Ground-state bootstrap of a Fermi–Pasta–Ulam–Tsingou chain with fixed ends

On the whole of ℝ², with ħ = 1, H = ½(p_x² + p_y²) + V and
  V = 0.25[x³ + (y − x)³ − y³] + [x⁴ + (y − x)⁴ + y⁴].
Bound the ground energy E₀ on both sides.

Bounds, including derived ones, are rounded outwards (lower ones down, upper ones up). Widths, growth factors and percentages come from the printed numbers, and keep two significant digits.

Expanded, V = 2x⁴ − 4x³y + 6x²y² − 4xy³ + 2y⁴ + 0.75x²y − 0.75xy². The ground state is invariant under (x, y) → (−y, −x). The partial derivatives of V are
  V_x = 8x³ − 12x²y + 12xy² − 4y³ + 1.5xy − 0.75y²
  V_y = −4x³ + 12x²y − 12xy² + 8y³ + 0.75x² − 1.5xy
Stationarity, ⟨[H, O]⟩ = 0, gives
  O = xp_x: ⟨p_x²⟩ = 8⟨x⁴⟩ − 12⟨x³y⟩ + 12⟨x²y²⟩ − 4⟨xy³⟩ + 1.5⟨x²y⟩ − 0.75⟨xy²⟩
  O = p_x: 8⟨x³⟩ − 12⟨x²y⟩ + 12⟨xy²⟩ − 4⟨y³⟩ + 1.5⟨xy⟩ − 0.75⟨y²⟩ = 0
So E₀ = ⟨ε⟩, with ε = 6x⁴ − 12x³y + 18x²y² − 12xy³ + 6y⁴ + 1.875x²y − 1.875xy².

Every state has ⟨O†O⟩ ≥ 0, and the ground state also has ⟨O†[H, O]⟩ ≥ 0, as O cannot lower its energy. For O = ∂_x + W, with a polynomial W, these are ⟨P⟩ ≥ 0 and ⟨N⟩ ≥ 0, where
  P = xV_x + W² − W_x, N = ½V_xx − 2WV_x + 0.5|∇W|², and likewise in the other variables.

From below:
  O = ∂_x + 1.9x − 0.5y + 0.1x² + 0.2xy − 0.1y²: P₁ = 8.01x⁴ − 11.96x³y + 12.02x²y² − 4.04xy³ + 0.01y⁴ + 0.38x³ + 2.16x²y − 1.33xy² + 0.1y³ + 3.61x² − 1.9xy + 0.25y² − 0.2x − 0.2y − 1.9
  O = ∂_y − 0.5x + 1.9y + 0.1x² − 0.2xy − 0.1y²: P₂ = 0.01x⁴ − 4.04x³y + 12.02x²y² − 11.96xy³ + 8.01y⁴ − 0.1x³ + 1.33x²y − 2.16xy² − 0.38y³ + 0.25x² − 1.9xy + 3.61y² + 0.2x + 0.2y − 1.9
  ε − 0.5P₁ − 0.5P₂ = 1.99x⁴ − 4x³y + 5.98x²y² − 4xy³ + 1.99y⁴ − 0.14x³ + 0.13x²y − 0.13xy² + 0.14y³ − 1.93x² + 1.9xy − 1.93y² + 1.9
This equals 1.35 + vᵀGv, where the positive pivots of G's Gaussian elimination show that it is a sum of squares:
  v = (y², xy, x², y, x, 1), G = [1.99, −2, 1.9, 0.07, −0.01, −1; −2, 2.18, −2, −0.055, 0.05, 0.98; 1.9, −2, 1.99, 0.015, −0.07, −1; 0.07, −0.055, 0.015, 0.07, −0.03, 0; −0.01, 0.05, −0.07, −0.03, 0.07, 0; −1, 0.98, −1, 0, 0, 0.55], pivots ≈ 2.0, 0.17, 0.13, 0.051, 0.0061, 0.011
Hence E₀ ≥ 1.35.

From above:
  O = ∂_x + 3.4x − 0.3y: N₃ = −54.4x⁴ + 86.4x³y − 88.8x²y² + 34.4xy³ − 2.4y⁴ − 10.2x²y + 6xy² − 0.45y³ + 12x² − 12xy + 6y² + 0.75y + 5.825
  O = ∂_y − 0.3x + 3.4y: N₄ = −2.4x⁴ + 34.4x³y − 88.8x²y² + 86.4xy³ − 54.4y⁴ + 0.45x³ − 6x²y + 10.2xy² + 6x² − 12xy + 12y² − 0.75x + 5.825
  −ε − 0.14N₃ − 0.14N₄ = 1.952x⁴ − 4.912x³y + 6.864x²y² − 4.912xy³ + 1.952y⁴ − 0.063x³ + 0.393x²y − 0.393xy² + 0.063y³ − 2.52x² + 3.36xy − 2.52y² + 0.105x − 0.105y − 1.631
This equals −2.53 + vᵀGv:
  v = (y², xy, x², y, x, 1), G = [1.952, −2.456, 1.81, 0.0315, −0.107, −1.28; −2.456, 3.244, −2.456, −0.0895, 0.089, 1.67; 1.81, −2.456, 1.952, 0.1075, −0.0315, −1.28; 0.0315, −0.0895, 0.1075, 0.04, 0.01, −0.0525; −0.107, 0.089, −0.0315, 0.01, 0.04, 0.0525; −1.28, 1.67, −1.28, −0.0525, 0.0525, 0.899], pivots ≈ 2.0, 0.15, 0.066, 0.017, 0.014, 0.026
Hence E₀ ≤ 2.53.

Give weight 1 to x and y and weight 2 to each momentum. Both conditions, for all O up to a total weight, and stationarity, for products of two such O, form a semidefinite program in the moments. Its least and greatest ⟨H⟩ bound E₀, and its duals are checked exactly. The width between the bounds is relative to the zero-point energy, E₀ − min V ≈ 1.79.

constraints | free moments | lower | upper | width | seconds
⟨V⟩ with position moments only | 8 | −0.0001 | none | — | 0.02
weight 2, without ⟨O†[H, O]⟩ ≥ 0 | 7 | 1.42 | none | — | 0.02
weight 2 (8 operators) | 9 | 1.42 | 2.38 | 0.54 | 0.04
weight 3 (16 operators) | 19 | 1.7885 | 1.839 | 0.028 | 0.08
weight 4 (30 operators) | 29 | 1.791998 | 1.79249 | 2.7×10⁻⁴ | 0.2
weight 5 (50 operators) | 47 | 1.79201344 | 1.79201418 | 4.1×10⁻⁷ | 0.6
weight 6 (80 operators) | 64 | 1.79201346 | 1.79201348 | 1.1×10⁻⁸ | 2

Trial states give E₀ ≤ 1.95 (Hartree product) and E₀ ≤ 1.79201347 (44 oscillator states a variable). The bootstrap's upper bound passes the first at weight 3.

With constraints left out at weight 4, each bound's distance from the opposite end of the best interval, [1.79201346, 1.79201347], grows by the factor in brackets:

restriction | lower | upper
momenta appear in no product | 1.781 (×710) | 2.35 (×1200)
no product of two momenta | 1.79187 (×9.3) | 1.79260 (×1.2)
no O above weight 2 mixes variables | 1.772 (×1300) | 1.840 (×100)
⟨O†[H, O]⟩ ≥ 0 only to weight 3, stationarity kept | 1.7886 (×220) | 1.839 (×99)
⟨O†O⟩ only to weight 3 | 1.7897 (×150) | 1.805 (×27)

The same constraints bound other means. The further columns are uncertified.

mean of | certified at weight 4 | a loose optimum at weight 2, without ⟨O†[H, O]⟩ ≥ 0 | Hartree product state
x | [0.00609, 0.00625] | 0.0074 | 0.014
x² | [0.23636, 0.23661] | 0.28 | 0.20
xy | [0.07407, 0.07424] | 0.075 | −0.00019
x⁴ | [0.15541, 0.15548] | 0.13 | 0.11
p_x² | [1.19528, 1.19561] | 0.95 | 1.30

The variance of x is at least 0.236, so the dipole sum rule makes its polarizability at least 4 × 0.236² ≥ 0.222. A Gaussian with variances 0.19 and 0.19, centred at (0.01, −0.01), gives E₀ ≤ 1.964, above the best upper bound by 9.6% of the zero-point energy. The harmonic approximation min V + ½Σω, with min V ≈ −0.000092 and ω ≈ 0.23, 0.61, gives 0.419908, which is provably too low.